Do 5fπ and 5gπ cross in CaH²⁰⁺?

An electron in ℝ³ has H = −½Δ − 20/r_A − 1/r_B in atomic units, with A and B fixed R apart. In ξ = (r_A+r_B)/R and η = (r_B−r_A)/R, the level 5fπ has axial angular momentum m = 1, one node in ξ and 2 nodes in η, and 5gπ has m = 1, no node in ξ and 3 nodes in η (the names are those of the united atom). Are their energies E(R) ever equal?

Bounds are rounded outwards (lower ones down, upper ones up). The column "apart by at least" and the percentage come from the printed bounds.

5fπ starts from charge 21's 5f as −441/50 − (42/125)R². 3pπ, 4dπ and 5fπ never cross, so at large R they end at −200/9 (n = 3 on A), −25/2 (n = 4 on A) and −8 (n = 5 on A), 5fπ with parabolic numbers n₁ = 1, n₂ = 2. There it is about −8 − 1/R − 3/(8R²).
5gπ starts from charge 21's 5g as −441/50 − 0.1731R². 2pπ, 3dπ, 4fπ and 5gπ never cross, so at large R they end at −50 (n = 2 on A), −200/9 (n = 3 on A), −25/2 (n = 4 on A) and −8 (n = 5 on A), 5gπ with parabolic numbers n₁ = 0, n₂ = 3. There it is about −8 − 1/R − 9/(8R²).
These series put 5fπ lower at small R and 5gπ lower at large R.

With E = −2p²/R², 2r_Ar_B(H−E) is the sum of X = −∂(ξ²−1)∂ + 1/(ξ²−1) + p²(ξ²−1) − 21Rξ on ξ > 1 and Y = −∂(1−η²)∂ + 1/(1−η²) + p²(1−η²) − 19Rη on |η| < 1. 5fπ pairs X's second eigenvalue α with Y's third β, and 5gπ the lowest with the fourth. As α + β grows with p and vanishes at the level, a level is above a trial energy exactly when its α + β > 0 there. On Laguerre and Legendre series, X and Y are diagonal plus a sum of squares. Dropping the squares beyond a cut gives exact floors under α and β, and zeroing the coefficients beyond it gives ceilings.
At R = 0.5 and p = 1.053, 5fπ has α ≤ −13.28 and β ≤ 13.27, so α + β ≤ −0.01; 5gπ has α ≥ −21.06 and β ≥ 21.07, so α + β ≥ 0.01. So 5fπ < −2(1.053/0.5)² < 5gπ.
At R = 0.7 and p = 1.476, 5fπ has α ≥ −14.29 and β ≥ 14.31, so α + β ≥ 0.02; 5gπ has α ≤ −22.12 and β ≤ 22.10, so α + β ≤ −0.02. So 5gπ < −2(1.476/0.7)² < 5fπ.
Hence they cross between 0.5 and 0.7. At 0.7, cuts at N Laguerre and L Legendre terms give:
N | L | 5gπ | 5fπ | apart by at least | time
3 | 5 | [−10.1, −8.6] | [−9.5, −8.5] | overlap | 6 ms
4 | 7 | [−8.924, −8.902] | [−8.879, −8.871] | 0.023 | 6 ms
4 | 9 | [−8.9041, −8.9034] | [−8.8761, −8.8720] | 0.0273 | 7 ms
5 | 9 | [−8.9038, −8.9037] | [−8.8748, −8.8747] | 0.0289 | 7 ms

Bisecting [0.5, 0.7], with cuts that enclose each level to 1/30 of their difference before rounding:
R | 5fπ | 5gπ | lower | N, L (each the larger of the two levels')
0.6 | [−8.88164, −8.88161] | [−8.88254, −8.88252] | 5gπ | 6, 9
0.55 | [−8.8809, −8.8807] | [−8.8729, −8.8727] | 5fπ | 5, 8
0.58 | [−8.8817, −8.8815] | [−8.8786, −8.8785] | 5fπ | 5, 9
0.59 | [−8.8817, −8.8816] | [−8.8806, −8.8805] | 5fπ | 6, 9
0.595 | [−8.88166, −8.88165] | [−8.88152, −8.88151] | 5fπ | 6, 10
0.598 | [−8.88164, −8.88163] | [−8.88213, −8.88211] | 5gπ | 6, 9
0.596 | [−8.881653, −8.881650] | [−8.881720, −8.881718] | 5gπ | 6, 10
A crossing lies in [0.595, 0.596], a range of 0.17%. The product RE falls as R grows, by the virial theorem, so the energy there is between 0.596×(−8.8817)/0.595 ≥ −8.897 and 0.595×(−8.8816)/0.596 ≤ −8.866, using long cuts for 5fπ's floor at 0.596 and its ceiling at 0.595.

There, uncertified, 5fπ has kinetic energy 8.88, ⟨ξ⟩ = 2.94 and ⟨η⟩ = −0.11 in its eigenfunctions of X and Y, and 5gπ has 9.00, 3.58 and −0.12, so the slopes differ by 0.12/0.595 ≈ 0.20. Both have m = 1, yet the non-crossing rule fails, because α is a further conserved quantity: about −13.7 for 5fπ and −21.5 for 5gπ.

Since RE falls, on a stretch [x, y] the difference 5fπ − 5gπ is at least (y × 5fπ's floor at y − x × 5gπ's ceiling at x)/y:
on [1.456, 1.5], (1.456×8.96 − 1.5×8.64)/1.5 ≥ 0.0571;
on [1.414, 1.456], (1.414×8.97 − 1.456×8.65)/1.456 ≥ 0.0612;
on [1.374, 1.414], (1.374×8.97 − 1.414×8.67)/1.414 ≥ 0.0462;
on [1.337, 1.374], (1.337×8.98 − 1.374×8.68)/1.374 ≥ 0.0581;
on [1.302, 1.337], (1.302×8.98 − 1.337×8.69)/1.337 ≥ 0.0549;
on [1.269, 1.302], (1.269×8.98 − 1.302×8.7)/1.302 ≥ 0.0523;
on [1.238, 1.269], (1.238×8.98 − 1.269×8.71)/1.269 ≥ 0.0506;
on [0.7, 0.701], (0.7×8.903 − 0.701×8.875)/0.701 ≥ 0.0152.
With 68 more such stretches, not shown, that excludes a crossing from 0.7 to 1.5.